The spinless Salpeter equation for a particle of mass 1 in the Hulthén potential

In the continuum in three dimensions (ħ = c = 1), H = √(p² + 1) + V(r), with V = −0.01/(e^(0.05r) − 1). Bound the lowest level E for ℓ = 0 and 1. Gaps are relative to the binding energy below 1.

Bounds are rounded outwards (lower ones down, upper ones up). Gaps and other percentages come from the printed numbers.

Two local substitutes for the root give lower bounds. One is Herbst's inequality, which in the sector ℓ is |p| ≥ C/r with C = 2Γ(ℓ/2 + 1)²/Γ(ℓ/2 + ½)². It's applied after √(p² + 1) ≥ s|p| + √(1 − s²) for any s in [0, 1]. The other uses that the square root is operator monotone: for any φ(r), 1 + p² ≥ M = 1 + φ′ + (2ℓ + 2)φ/r − φ², so H ≥ V + √M if M ≥ 0. From above, the root lies below each tangent (1 + p² + μ²)/(2μ), which gives a Schrödinger operator, and Ritz's method can take it exactly in momentum space. All bounds are proved in interval arithmetic. Brackets show the gap to the best bound on the other side.

For ℓ = 0, where the binding energy is about 0.0162 (uncertified):
- With C = 2/π and s = 0.32, V + 0.32C/r ≥ 0, with its minimum at r → ∞, and the mass adds about 0.94742, so E ≥ 0.9474 (225%).
- φ = 0.14/r + 0.188r/√(1 + r²) gives M = 0.1204/r² + 1 + 0.51136/√(1 + r²) − 0.035344r²/(1 + r²) − 0.188r²/(1 + r²)^(3/2) and E ≥ 0.9820 (11%), tightest at r ≈ 3.4 and ∞.
- φ = 0.15/r + 0.172r/√(1 + r²) + 0.0061r e^(−0.1r) gives M = 0.1275/r² + 1 + 0.01647e^(−0.1r) − 0.00061r e^(−0.1r) − 0.00003721r²e^(−0.2r) + 0.4644/√(1 + r²) − 0.0020984r²e^(−0.1r)/√(1 + r²) − 0.029584r²/(1 + r²) − 0.172r²/(1 + r²)^(3/2) and E ≥ 0.98300 (5.1%), tightest at r ≈ 8.8.
- φ = 0.049/r + 0.174r/√(1 + r²) + 0.0055r e^(−0.1r) + 0.0844r/(0.04 + r²) gives E ≥ 0.98330 (3.2%), tightest at r ≈ 3.5 and 9.0.
- The best φ solves a Klein–Gordon problem: a validated node count shows 1 + p² ≥ max(0.98361 − V, 0)², so E ≥ 0.98361 (1.3%).
- The nonrelativistic tangent μ = 1 adds 1 to the level of p²/2 + V, at most −0.015312, so E ≤ 0.98469 (6.7%).
- The tangent μ = 1.02 adds about 1.000196 to the level of p²/2.04 + V, at most −0.015706, so E ≤ 0.98449 (5.4%).
- The radial function e^(−0.21r) has ⟨V⟩ ≈ −0.037296 and ⟨p²⟩ = 0.0441, so Jensen's inequality would put its kinetic term below 1.021813. Its momentum density, ∝ p²/(p² + 0.0441)⁴, gives about 1.021245, so E ≤ 0.98395 (2.1%).
- Polynomials of 4, 6 and 8 terms times e^(−0.4r) give E ≤ 0.983946, 0.983835 and 0.983823 (1.6 s).
So 0.98361 ≤ E ≤ 0.983823, a gap of 1.3%. The last Ritz step gained 5.6% of that.

For ℓ = 1, where the binding energy is about 0.00108 (uncertified):
- With C = π/2 and s = 0.13, V + 0.13C/r ≥ 0, with its minimum at r → ∞, and the mass adds about 0.991514, so E ≥ 0.99151 (686%).
- φ = 0.014/r + 11/(100 + r) gives M = 0.041804/r² + 1 + 43.692/(r(100 + r)) − 132/(100 + r)² and E ≥ 0.99874 (16%), tightest at r ≈ 19.
- φ = 0.031/r + 9.523/(100 + r) + 0.022903r/(20 + r) gives M = 0.092039/r² + 1 + 0.113095014/(20 + r) + 37.501574/(r(100 + r)) − 0.022903r/(20 + r)² − 0.000524547409r²/(20 + r)² − 0.436210538r/((100 + r)(20 + r)) − 100.210529/(100 + r)² and E ≥ 0.9989121 (0.32%), tightest at r ≈ 7.8, 25 and 75.
- φ = 0.0134/r + 10.18/(100 + r) + 0.04257r/(20 + r) − 0.021713r/(10 + r) gives E ≥ 0.9989141 (0.14%), tightest at r ≈ 9.2, 25 and 67.
- The best φ gives E ≥ 0.99891537 (0.018%).
- The nonrelativistic tangent μ = 1 adds 1 to the level of p²/2 + V, at most −0.001064441, so E ≤ 0.99893556 (1.9%).
- The tangent μ = 1.0039 adds about 1.000007575 to the level of p²/2.0078 + V, at most −0.001079599, so E ≤ 0.99892798 (1.2%).
- The radial function r e^(−0.09r) has ⟨V⟩ ≈ −0.005101794 and ⟨p²⟩ = 0.0081, so Jensen's inequality would put its kinetic term below 1.004041832. Its momentum density, ∝ p⁴/(p² + 0.0081)⁶, gives about 1.004031397, so E ≤ 0.99892961 (1.3%).
- Polynomials of 4, 6 and 8 terms times r e^(−0.1r) give E ≤ 0.998916002, 0.998915605 and 0.998915569 (1.8 s).
So 0.99891537 ≤ E ≤ 0.998915569, a gap of 0.018%. The last Ritz step gained 18% of that.

The step from ℓ = 0 to ℓ = 1 is therefore between 0.01509 and 0.01531.